Temple and Schur bounds for Fe₃Mn as a three-armed star

Site 1 is Mn³⁺ (s = 2); sites 2, 3, 4 are Fe³⁺ (s = 5/2). H = Σ J Sᵢ·Sⱼ over 3 bonds (model values, cm⁻¹):
J = 26 on 1–3
J = 20 on 1–2, 1–4
Bound E(S), the lowest energy of total spin S, and find the ground state's spin.

Bounds are rounded outwards (lower ones down, upper ones up), and the squared elements w and the terms of Schur's sum are rounded up. Errors and differences come from the printed numbers.

With S(…) summing spins, H is H₀ = 20 S₁·S(2,3,4) plus V = 6 S₁·S₃. If S(2,4) and S(2,3,4) have spins a and b, H₀ has Kambe's levels ε = −10 b(b+1) + 10 S(S+1) − 60. Also 6 S₁·S₃ ≥ −6×2×(5/2 + 1) = −42.

By Weyl, a sector's nth level is at least its nth ε − 42; ρ is this bound for n = 2. Its first Kambe state has ⟨H⟩ = η ≥ E, where each bond of V adds J × projection factors × the dot product of the groups it joins. V's squared elements w to other states follow from 6j symbols, and only nonzero ones are listed. Temple gives E ≥ η − Σw/(ρ − η) if η < ρ. The Schur complement gives E ≥ L if L < ρ and Σ w/(ε − 42 − L) ≤ η − L.

S = 11/2, 15 multiplets: (a, b) = (5, 15/2) at ε = −340, (4, 13/2) at −190, (5, 13/2) at −190, (3, 11/2) at −60, …
  η = −340 + 6×(1/3)×(−17) = −374, and ρ = −232.
  To (5, 13/2) at −190: w = 6²×176/63 < 100.6
  Temple: E ≥ −374 − 100.6/142 ≥ −374.709.
  Schur: L = −374.705 works, as 100.6/142.705 ≤ 0.705 ≤ 0.705.

S = 9/2, 20 multiplets: (a, b) = (4, 13/2) at ε = −300, (5, 13/2) at −300, (3, 11/2) at −170, (4, 11/2) at −170, …
  η = −300 + 6×(5/13)×(−15) = −4350/13, between −334.6154 and −334.6153. The lowest ε is degenerate, so Weyl's E ≥ −342 stands.

Diagonalization certifies −374.60033 ≤ E(11/2) ≤ −374.60032. Errors from that upper end, relative to η − E ≈ −374 + 374.60032 = 0.60032, with Schur and Ritz keeping the lowest Kambe states exactly:
  Weyl: ≥ −382 (1233%)
  Temple: ≥ −374.709 (18%)
  1 state: ≥ −374.705 (17%), ≤ −374 (100%)
  3 states: ≥ −374.60081 (0.082%), ≤ −374.5967 (0.60%)
  6 states: ≥ −374.60033 (<0.01%), ≤ −374.60030 (<0.01%)
Second-order perturbation theory, −374 − 100.6/150 ≈ −374.671, is too low by 12% of η − E.

For other spins Weyl gives E(7/2) ≥ −302 from (3, 11/2), E(5/2) ≥ −262 from (2, 9/2), E(13/2) ≥ −252 from (5, 15/2), and no less for the rest. So S = 11/2 is lowest, by between −342 + 374.60032 = 32.60032 and −334.6153 + 374.60033 = 39.98503 cm⁻¹.